Weighted clusters for the spin-1/2 Heisenberg model on a six-coordinated trigonal net, J = (1, 1)

Spins 1/2 sit on an infinite six-coordinated trigonal net. Its 3D cell has three sites (A1 to A3), and A1(1,0,0) is A1 shifted by (1,0,0) cells. Each cell's nine bonds form two symmetry classes:
class 1, J₁ = 1: A1–A1(1,0,0), A2–A2(0,1,0), A3–A3(0,0,1) (making chains)
class 2, J₂ = 1: A1–A2, A1–A2(−1,0,1), A1–A3(0,1,0), A1–A3(0,0,1), A2–A3, A2–A3(1,1,0) (making a connected net)
H = Σ J Sᵢ·Sⱼ counts each bond once, with ħ = 1. Bound the ground-state energy per site, e.

Bounds are rounded outwards (lower ones down, upper ones up), and a tiny safety margin can shift even round values. Gaps and percentages come from the printed numbers.

Let c₁, c₂ be the means of ⟨S·S⟩ over each class. Then e = c₁ + 2c₂. Adding angular momenta shows 2c₁ + 4c₂ ≥ −2 on a six-arm star (A1, A2, A1(1,0,0), A1(−1,0,0), A3(0,1,0), A3(0,0,1), A2(−1,0,1)). Multiplying by 0.5 gives e ≥ −1.0000.

Any state bounds e from above. These repeat a unit along the given cell vectors, perhaps with commuting or disjoint gates on top, so that interval arithmetic can evaluate them on the infinite lattice.
optimized unit | repeated by | e ≤
six unentangled spins | (1,1,0) (1,0,−1) (0,1,−1) | −0.75 + 10⁻⁶
six spins with 18 commuting gates exp(−iθSᶻSᶻ), one a bond, in local axes | (1,1,0) (1,0,−1) (0,1,−1) | −0.8848
one 12-site cluster | (1,1,−2) (1,0,1) (0,1,1) | −0.8240
one 12-site cluster joined by three 4-site gates | (1,1,−2) (1,0,1) (0,1,1) | −0.8606

For Anderson's cluster bound, spread one cell's total couplings, 3 for c₁ and 6 for c₂, over the matching terms in a cluster, to make an operator W. Averaged over its symmetry copies, ⟨W⟩ = 3e in the ground state, so e ≥ λ/3 for its lowest eigenvalue λ. The weights can be tuned, and other terms added with weights that cancel over equivalent places, since neither changes that average. These are five of 46 clusters tried with tuned weights, each the best trade-off of bound and simplicity in its size range, except IV, picked as a weaker contrast:
I, A1 with four of its six neighbours: A1, A3(0,1,0), A3(0,0,1), A1(1,0,0), A1(−1,0,0)
II, A1 with its six neighbours: A1, A3(0,1,0), A3(0,0,1), A2, A2(−1,0,1), A1(1,0,0), A1(−1,0,0)
III, A1 with its six neighbours and four further sites: A1, A3(0,1,0), A3(0,0,1), A2, A2(−1,0,1), A1(1,0,0), A1(−1,0,0), A3, A3(0,1,1), A1(0,1,−1), A1(0,−1,1)
IV, a class-2 hexagon with six of its 18 neighbours: A1, A2, A3, A1(0,0,−1), A2(−1,0,0), A3(0,1,0), A1(−1,0,0), A2(0,1,0), A3(0,0,1), A1(1,0,−1), A2(−1,−1,0), A3(0,1,−1)
V, A1 with its six neighbours and six further sites: A1, A3(0,1,0), A3(0,0,1), A2, A2(−1,0,1), A1(1,0,0), A1(−1,0,0), A3, A3(0,1,1), A2(−1,0,0), A2(0,0,1), A1(0,1,−1), A1(0,−1,1)

The table has certified lower bounds on e, with the number of free weights in brackets. The gap is from a row's best bound to the best trial state's energy, relative to that energy's magnitude, 0.8848.
cluster | sites | bonds by class | equal weights | tuned weights | added pair terms | added four-site terms | gap | seconds
I | 5 | 2+2 | −1.1754 | none free | none free | none free | 33% | <0.1
II | 7 | 2+4 | −1.0001 | −1.0001 (1) | −1.0001 (3) | none free | 13% | <0.1
III | 11 | 4+8 | −1.1893 | −1.0001 (4) | −1.0001 (11) | −1.0001 (26) | 13% | 0.5
IV | 12 | 6+12 | −1.1147 | −1.0993 (1) | none free | none free | 24% | 0.3
V | 13 | 4+12 | −1.1550 | −0.9993 (6) | −0.9931 (19) | not run | 12% | 2
On V, tuned weights close 58% of the gap from −1.1550 and added pair terms 2.3%. The 11 sites of III beat the 12 of IV by 0.0992.

Number the sites of II from 1 to 7. Equal weights put 1.5 for c₁ on 1–6, 1–7; 1.5 for c₂ on 1–2, 1–3, 1–4, 1–5. For total Sᶻ = 1/2, 3/2, 5/2, 7/2, W's lowest levels are −3.0000, −3.0000, −3.0000, 2.2500. Interval Cholesky factorization proves W ≥ −3.0001, so e ≥ −1.0001.

The best lower bound is the table's entry for V with added pair terms, whose certificate isn't printed. So −0.9931 ≤ e ≤ −0.8848, which is 0.1348 to 0.2431 below the unentangled state's −0.75. Quantum Monte Carlo on 1536 sites at temperature 1/40 gives an uncertified −0.8995 ± 0.0001, 86% of the way from the lower bound to the upper.
uncertified mean | optimum of cluster V | best trial state | difference × coefficient in e
c₁ | −0.3351 | −0.2949 | 0.0402
c₂ | −0.3290 | −0.2949 | 0.0682
The last column adds up to 0.1084, which differs from cluster V's gap of 0.1083 owing to rounding.

Retuning cluster V, without added terms, at other values of J₂ gives these bounds, beside its uncertified means:
J₂ | e ≥ | c₁ | c₂
0.25 | −0.5694 | −0.47 | −0.20
0.5 | −0.6895 | −0.41 | −0.27
0.75 | −0.8376 | −0.37 | −0.31
1.25 | −1.1680 | −0.31 | −0.34
1.5 | −1.3411 | −0.29 | −0.35
2 | −1.6943 | −0.27 | −0.36
Used as a trial state at another J₂, the original ground state has energy e + (2c₂)(J₂ − 1), which can't be below that row's bound. Since e ≤ −0.8848, J₂ = 2 gives c₂ ≥ (−1.6943 + 0.8848)/2 ≥ −0.405 and J₂ = 0.25 gives c₂ ≤ (−0.5694 + 0.8848)/(−1.5) ≤ −0.210.